One electron on the bare nuclei of C₂H₃FO (SMILES O/C=C/F)

The 7 nuclei of C₂H₃FO are fixed by this idealized Z-matrix, in bohr and degrees:
O1
C2 O1 2.6
C3 C2 2.5 O1 123
F4 C3 2.55 C2 122 O1 180
H5 O1 1.85 C2 108 C3 180
H6 C2 2.05 O1 115 H5 0
H7 C3 2.05 C2 127 O1 0
One nonrelativistic electron in ℝ³ has H = −½Δ − Σ Zᵢ/rᵢ in atomic units. We enclose the deepest levels of this ion, C₂H₃FO³¹⁺.

Bounds are rounded outwards (lower ones down, upper ones up). Percentages come from the printed numbers.

Near a nucleus Z, the other 6 attract by Φ + U₁ + U₂ + …, where the multipole Uₗ has the angular mean square (Mₗrˡ)²/(2l+1), so M₁ is the field. Its 1s level should be near e = −Z²/2 − Φ. Distances are shown rounded, but all sums use them unrounded.
O1: Φ = 6/2.6 + 6/4.48 + 9/6.83 + 1/1.85 + 1/3.93 + 1/5.18 ≈ 5.953, so e ≈ −37.953. The fields, 0.89 from C2, 0.30 from C3, 0.29 from H5, 0.19 from F4 and 2 more, combine to M₁ = 1.33; M₂ = 0.417 and M₃ = 0.191.
C2: Φ = 8/2.6 + 6/2.5 + 9/4.42 + 1/3.63 + 1/2.05 + 1/4.08 ≈ 8.523, so e ≈ −26.523. The fields, 1.2 from O1, 0.96 from C3, 0.46 from F4, 0.24 from H6 and 2 more, combine to M₁ = 0.852; M₂ = 0.680 and M₃ = 0.310.
C3: Φ = 8/4.48 + 6/2.5 + 9/2.55 + 1/5.95 + 1/3.99 + 1/2.05 ≈ 8.621, so e ≈ −26.621. The fields, 1.4 from F4, 0.96 from C2, 0.40 from O1, 0.24 from H7 and 2 more, combine to M₁ = 0.959; M₂ = 0.708 and M₃ = 0.342.
F4: Φ = 8/6.83 + 6/4.42 + 6/2.55 + 1/8.04 + 1/4.96 + 1/3.80 ≈ 5.472, so e ≈ −45.972. The fields, 0.92 from C3, 0.31 from C2, 0.17 from O1, 0.069 from H7 and 2 more, combine to M₁ = 1.47; M₂ = 0.446 and M₃ = 0.152.

Cutting space into disjoint balls and their exterior, with Neumann conditions, lowers every level. For a nucleus alone in a ball of radius d, the slopes of hydrogen's regular s and p solutions at Zd give floors, in units of Z²: F (d = 1.2) has its first two levels above −0.501×81 and −0.136×81; O (d = 1.1) has its first two levels above −0.501×64 and −0.151×64; C (d = 0.9) has its first two levels above −0.504×36 and −0.183×36; H (d = 0.6) has no level under −2.557. In F4's ball the others attract by at most Σ Z/(distance − 1.2) ≈ 8/5.63 + 6/3.22 + 6/1.35 + 1/6.84 + 1/3.76 + 1/2.60, which rounds up to 8.6. The exterior's potential is harmonic, so it is lowest on some ball's surface. For each ball, here are that attraction, the floors under its first two levels, and the floor under the potential on its surface.
ball | others | first | second | surface
O1 | 9.3 | −41.4 | −19.0 | −16.6
C2 | 12.6 | −30.8 | −19.2 | −19.3
C3 | 12.9 | −31.1 | −19.5 | −19.6
F4 | 8.6 | −49.2 | −19.7 | −16.1
H5 (the worst H) | 11.2 | −13.8 | – | −12.9
So at most 4 levels lie under ρ = −19.7, set by F4's second level, and the ground energy is at least −49.2, against −512 for the united atom.

With that count, Temple's lower bound lies about σ²/(−19.7 − e) under the energy of a trial function with variance σ². A plain 1s has σ² ≈ M₁²/Z² + 9M₂²/2Z⁴ + 45M₃²/Z⁶. The factor 1 + Σ Uₗ(1/(lZ²) + r/((l+1)Z)), over l ≤ L, cancels those multipoles and gains about 9M₁²/4Z⁴ + 15M₂²/2Z⁶ + 525M₃²/8Z⁸.
O1: σ² ≈ 1.33²/64 + 0.417²/910 + 0.191²/5825 ≈ 0.028, and with every remainder bounded it is at most 0.028, costing 0.028/18.3 = 0.0015. Polarizing gains 0.00097 + 5.0×10⁻⁶ + 1.4×10⁻⁷, and leaves σ² ≤ 0.00025, 1.7×10⁻⁵, 8.3×10⁻⁶ for L = 1, 2, 3.
C2: σ² ≈ 0.852²/36 + 0.680²/288 + 0.310²/1037 ≈ 0.022, and with every remainder bounded it is at most 0.023, costing 0.023/6.82 = 0.0034. Polarizing gains 0.0013 + 7.4×10⁻⁵ + 3.8×10⁻⁶, and leaves σ² ≤ 0.0019, 0.00017, 3.2×10⁻⁵ for L = 1, 2, 3.
C3: σ² ≈ 0.959²/36 + 0.708²/288 + 0.342²/1037 ≈ 0.027, and with every remainder bounded it is at most 0.028, costing 0.028/6.92 = 0.0040. Polarizing gains 0.0016 + 8.1×10⁻⁵ + 4.6×10⁻⁶, and leaves σ² ≤ 0.0020, 0.00021, 4.6×10⁻⁵ for L = 1, 2, 3.
F4: σ² ≈ 1.47²/81 + 0.446²/1458 + 0.152²/11810 ≈ 0.027, and with every remainder bounded it is at most 0.027, costing 0.027/26.3 = 0.0010. Polarizing gains 0.00074 + 2.8×10⁻⁶ + 3.5×10⁻⁸, and leaves σ² ≤ 0.00018, 7.0×10⁻⁶, 4.4×10⁻⁶ for L = 1, 2, 3.

Lehmann's method treats the 4 functions together: if (H−λ)(H−ρ) is negative on the span of m of them, m levels lie between λ and ρ. Terms between sites are bounded by Cauchy–Schwarz. This and Ritz's upper bounds take 0.3 s of interval arithmetic. The table has each level's enclosure without polarization, its widths before rounding as L grows, and the best enclosure.
level | near | L=0 | widths at L=1, 2, 3 | best | width/Φ
1 | F4 | [−45.9734, −45.9723] | 7×10⁻⁶, 2×10⁻⁷, 1×10⁻⁷ | [−45.9730911, −45.9730908] | 5×10⁻⁶%
2 | O1 | [−37.9541, −37.9525] | 1×10⁻⁵, 8×10⁻⁷, 4×10⁻⁷ | [−37.9535134, −37.9535129] | 8×10⁻⁶%
3 | C3 | [−26.6251, −26.6209] | 0.0003, 6×10⁻⁵, 3×10⁻⁵ | [−26.62270, −26.62266] | 0.0005%
4 | C2 | [−26.5267, −26.5233] | 0.0003, 5×10⁻⁵, 2×10⁻⁵ | [−26.52470, −26.52467] | 0.0004%

The C levels spread over at least 0.0979, from C3 up to C2. To more digits C3's e is in [−26.6209807, −26.6209806], so level 3 lies between 0.00167 and 0.00172 below it. The balls' −49.2 was 7.0% too low.